Coupled CH₃ tops in isopropylarsine

In isopropylarsine (SMILES CC(C)[AsH2]), with the dihedral H–C–As–(lone pair) near 60°, top 1 is a CH₃ on C and top 2 a CH₃ on C. Let φᵢ be top i's angle from the potential's minimum, right-handed about the bond that points out to it. With pᵢ = −i∂/∂φᵢ, yᵢ = 1 − cos 3φᵢ and sᵢ = sin 3φᵢ, the model on the torus is, in cm⁻¹,

H = 5.41p₁² + 5.41p₂² − 0.02p₁p₂ + 679y₁ + 626y₂ + 50y₁y₂ − 70s₁s₂.

The potential was fitted to MP2/def2-TZVP energies of relaxed structures (rms error 9 cm⁻¹), and the kinetic terms come from the moments of inertia; the rounded numbers define H. Each pᵢ is conserved modulo 3. Let E(σ₁,σ₂) be the lowest level with pᵢ ≡ σᵢ, and bound E(0,0), E(1,0), E(0,1), E(1,1) and E(1,−1) well enough to order them. All claims are about this model, not about experiment.

Bounds, including derived ones and the separated tops' levels, are rounded outwards (lower ones down, upper ones up), unless marked ≈. The percentage comes from the printed numbers.

First separate the tops, using −0.02p₁p₂ ≥ −0.01(p₁² + p₂²), 50y₁y₂ ≥ 0 and −70s₁s₂ ≥ −35(s₁² + s₂²). Then H ≥ h₁ + h₂, with h₁ = 5.4p₁² + 679y₁ − 35s₁² and h₂ = 5.4p₂² + 626y₂ − 35s₂². Plane waves with a bounded tail give their two lowest levels from below: h₁ has 119.509 and 353.832 for σ = 0, and 119.509 and 353.832 for σ = ±1; h₂ has 114.179 and 337.98 for σ = 0, and 114.179 and 337.98 for σ = ±1. The sum of the two tops' lowest levels bounds a sector's lowest level. The smaller sum with one top excited, β, bounds its next level.

In every sector the separable bound is 233.688, and β = 457.489.

Against the upper bound E(0,0) ≤ 245.972330 found below, this is 12.3 too low (5.0% of E(0,0), in 400 ms), whereas the product state closest to the last Ritz vector below gives E(0,0) ≤ 246.25, 0.28 higher. Switching on one coupling at a time (uncertified), −0.02p₁p₂ moves the level by −0.00010 and leaves a slack of 0.22; 50y₁y₂ moves the level by 0.46 and leaves a slack of 0.47; −70s₁s₂ moves the level by −0.28 and leaves a slack of 12.

In waves with pᵢ = σᵢ + 3kᵢ, the diagonal is the kinetic energy plus 1355, and the elements for a step in (p₁, p₂) are −364.5 for ±(3, 0), −338 for ±(0, 3), 30 for ±(3, 3) and −5 for ±(3, −3). Keep |kᵢ| ≤ M. The Ritz vector's mean and variance, evaluated exactly, go into Temple's inequality with β. In the table it first beats the separable bound at M = 4, where it is 246.134 − 261.17/(457.489 − 246.134) ≈ 244.90 for E(0,0). Differences between sectors are taken before the levels' bounds are rounded.

M | E(0,0) | E(1,0) − E(0,0) | E(0,1) − E(0,0) | E(1,1) − E(1,−1) | time
1 | [−4012, 434] | [−5470, 4450] | [−5450, 4450] | [−7072, 7086] | –
2 | [149, 277] | [−131, 130] | [−131, 130] | [−138, 138] | 20 ms
3 | [232, 249] | [−18, 17] | [−18, 17] | [−21, 21] | 30 ms
4 | [244.8, 246.2] | [−1.6, 1.3] | [−1.5, 1.3] | [−1.8, 1.8] | 50 ms
5 | [245.928, 245.978] | [−0.07, 0.06] | [−0.07, 0.06] | [−0.09, 0.09] | 80 ms
6 | [245.9713, 245.9725] | [−0.0018, 0.0012] | [−0.0015, 0.0012] | [−0.0022, 0.0022] | 100 ms
7 | [245.972316, 245.972331] | [−2.5×10⁻⁵, 1.7×10⁻⁵] | [−1.7×10⁻⁵, 1.9×10⁻⁵] | [−3.4×10⁻⁵, 3.4×10⁻⁵] | 200 ms
8 | [245.972329, 245.972330] | [1.45×10⁻⁶, 1.85×10⁻⁶] | [3.55×10⁻⁶, 3.86×10⁻⁶] | [−3.3×10⁻⁷, 3.3×10⁻⁷] | 200 ms
9 | [245.972329, 245.972330] | [1.7109×10⁻⁶, 1.7134×10⁻⁶] | [3.7299×10⁻⁶, 3.7318×10⁻⁶] | [−2.1×10⁻⁹, 2.1×10⁻⁹] | 300 ms
10 | [245.972329, 245.972330] | [1.7126×10⁻⁶, 1.7127×10⁻⁶] | [3.7310×10⁻⁶, 3.7311×10⁻⁶] | [−9×10⁻¹², 9×10⁻¹²] | 500 ms
11 | [245.972329, 245.972330] | [1.7126×10⁻⁶, 1.7127×10⁻⁶] | [3.7310×10⁻⁶, 3.7311×10⁻⁶] | [−4.0×10⁻¹⁴, 1.6×10⁻¹⁴] | 500 ms
12 | [245.972329, 245.972330] | [1.7126×10⁻⁶, 1.7127×10⁻⁶] | [3.7310×10⁻⁶, 3.7311×10⁻⁶] | [−1.209×10⁻¹⁴, −1.196×10⁻¹⁴] | 700 ms
13 | [245.972329, 245.972330] | [1.7126×10⁻⁶, 1.7127×10⁻⁶] | [3.7310×10⁻⁶, 3.7311×10⁻⁶] | [−1.2028×10⁻¹⁴, −1.2027×10⁻¹⁴] | 800 ms

The sign of E(1,0) − E(0,0) is fixed at M = 8, the sign of E(0,1) − E(0,0) is fixed at M = 8 and the sign of E(1,1) − E(1,−1) is fixed at M = 12. The last row's bounds also put E(0,1) − E(1,0) in [2.0184×10⁻⁶, 2.0185×10⁻⁶] and E(1,1) − E(0,1) in [1.7126×10⁻⁶, 1.7127×10⁻⁶], so the order in isopropylarsine is E(0,0) < E(1,0) < E(0,1) < E(1,1) < E(1,−1). The splitting E(1,0) − E(0,0) is 51.342 to 51.346 kHz. For independent tops the splittings would add; here the mean of E(1,±1) departs from that by an amount in [4.75×10⁻¹⁴, 4.76×10⁻¹⁴]. Alone, and uncertified, −0.02p₁p₂ would make E(1,1) − E(1,−1) equal to −3.6×10⁻¹⁵, and −70s₁s₂ to 6.4×10⁻¹⁶.

Gaps and ratios use the printed bounds unless stated. Intermediate decimals and uncertified values are each rounded from full precision. The conclusions use the row M = 13.